Bazley's projection for a perturbed oscillator on the line

(a) A particle on the line has H = −d²/dx² + V with V = V₀ + P, V₀ = x² and P = 4/(x² + 1)² (ħ²/2m = 1). E₀ is its lowest energy. Bound E₀ from below using only matrix elements of 1/P.
(b) As in (a), with P = 4/(x² + 4)².

Bounds are rounded outwards (lower ones down, upper ones up). Gaps and percentages come from the rounded numbers as printed.

(a) The ground state has no node, so work among even states. By symmetry all formulas are written for x > 0.

With V₀ alone the levels are eₙ = 4n + 1, so E₀ ≥ 1. As P > 0, Cauchy–Schwarz gives P ≥ Σ|φᵢ⟩(M⁻¹)ᵢⱼ⟨φⱼ| over the first few eigenfunctions, with Mᵢⱼ = (φᵢ, φⱼ/P). This leaves all other levels unmoved. Here 1/P = x⁴/4 + x²/2 + 1/4. In units of ‖φ₀‖², integrals are averages over e^(−x²), with ⟨xⁿ⁺²⟩/⟨xⁿ⟩ = (n + 1)/2.

Start with φ₀ = e^(−x²/2):
  M₀₀ = ⟨1/4 + x²/2 + x⁴/4⟩ = 1/4 + 1/4 + 3/16 = 11/16
The lowest level moves to 1 + 16/11 = 27/11, which is under e₁ = 5 and so bounds E₀.

Add φ₁ = (1 − 2x²)e^(−x²/2), of energy 5 and squared norm 2:
  M₀₁ = ⟨1/4 − 3x⁴/4 − x⁶/2⟩ = 1/4 − 9/16 − 15/16 = −5/4
  M₁₁ = ⟨1/4 − x²/2 − 3x⁴/4 + x⁶ + x⁸⟩ = 1/4 − 1/4 − 9/16 + 15/8 + 105/16 = 63/8
On this span the operator is diag(e) + M⁻¹diag(‖φ‖²) = [[1501/493, 320/493], [160/493, 2641/493]]. Its characteristic equation 493E² − 4142E + 7937 = 0 has no root below 2.95, which is under e₂ = 9 and so bounds E₀.

Upper bound. Take ψ = (1 + x²)φ with φ = e^(−2x²/3), where the prefactor cancels the denominator of P. Averaging over the normalized φ², ⟨xⁿ⁺²⟩/⟨xⁿ⟩ = 3(n + 1)/8, so ⟨x²⟩ = 3/8, ⟨x⁴⟩ = 27/64 and ⟨x⁶⟩ = 405/512. Then
  norm = ⟨x⁴ + 2x² + 1⟩ = 27/64 + 3/4 + 1 = 139/64
  kinetic = ⟨16x⁶/9 − 16x⁴/9 + 4x²/9⟩ = 45/32 − 3/4 + 1/6 = 79/96
  potential = ⟨x⁶ + 2x⁴ + x² + 4⟩ = 405/512 + 27/32 + 3/8 + 4 = 3077/512
and E₀ ≤ (79/96 + 3077/512)/(139/64) = 10495/3336 < 3.146.

So 2.950 ≤ E₀ ≤ 3.146, a gap of 9.2% of the shift that P causes (2.13). Numerically (uncertified) E₀ ≈ 3.1299. On the same scale the lower bounds 1.000, 2.454 and 2.950 miss it by 100%, 32% and 8.4%, and the upper by 0.76%.

(b) With V₀ alone the levels are eₙ = 4n + 1, so E₀ ≥ 1. Here 1/P = x⁴/4 + 2x² + 4.

Start with φ₀ = e^(−x²/2):
  M₀₀ = ⟨4 + 2x² + x⁴/4⟩ = 4 + 1 + 3/16 = 83/16
The lowest level moves to 1 + 16/83 = 99/83, which is under e₁ = 5 and so bounds E₀.

Add φ₁ = (1 − 2x²)e^(−x²/2), of energy 5 and squared norm 2:
  M₀₁ = ⟨4 − 6x² − 15x⁴/4 − x⁶/2⟩ = 4 − 3 − 45/16 − 15/16 = −11/4
  M₁₁ = ⟨4 − 14x² + 33x⁴/4 + 7x⁶ + x⁸⟩ = 4 − 7 + 99/16 + 105/8 + 105/16 = 183/8
On this span the operator is diag(e) + M⁻¹diag(‖φ‖²) = [[17149/14221, 704/14221], [352/14221, 72433/14221]]. Its characteristic equation 14221E² − 89582E + 87329 = 0 has no root below 1.2055, which is under e₂ = 9 and so bounds E₀.

Upper bound. Take ψ = (4 + x²)φ with φ = e^(−2x²/3), where the prefactor cancels the denominator of P. Averaging over the normalized φ², ⟨xⁿ⁺²⟩/⟨xⁿ⟩ = 3(n + 1)/8, so ⟨x²⟩ = 3/8, ⟨x⁴⟩ = 27/64 and ⟨x⁶⟩ = 405/512. Then
  norm = ⟨x⁴ + 8x² + 16⟩ = 27/64 + 3 + 16 = 1243/64
  kinetic = ⟨16x⁶/9 + 80x⁴/9 + 100x²/9⟩ = 45/32 + 15/4 + 25/6 = 895/96
  potential = ⟨x⁶ + 8x⁴ + 16x² + 4⟩ = 405/512 + 27/8 + 6 + 4 = 7253/512
and E₀ ≤ (895/96 + 7253/512)/(1243/64) = 36079/29832 < 1.2095.

So 1.2055 ≤ E₀ ≤ 1.2095, a gap of 1.9% of the shift that P causes (0.207). Numerically (uncertified) E₀ ≈ 1.20734. On the same scale the lower bounds 1.0000, 1.1927 and 1.2055 miss it by 100%, 7.1% and 0.89%, and the upper by 1.0%.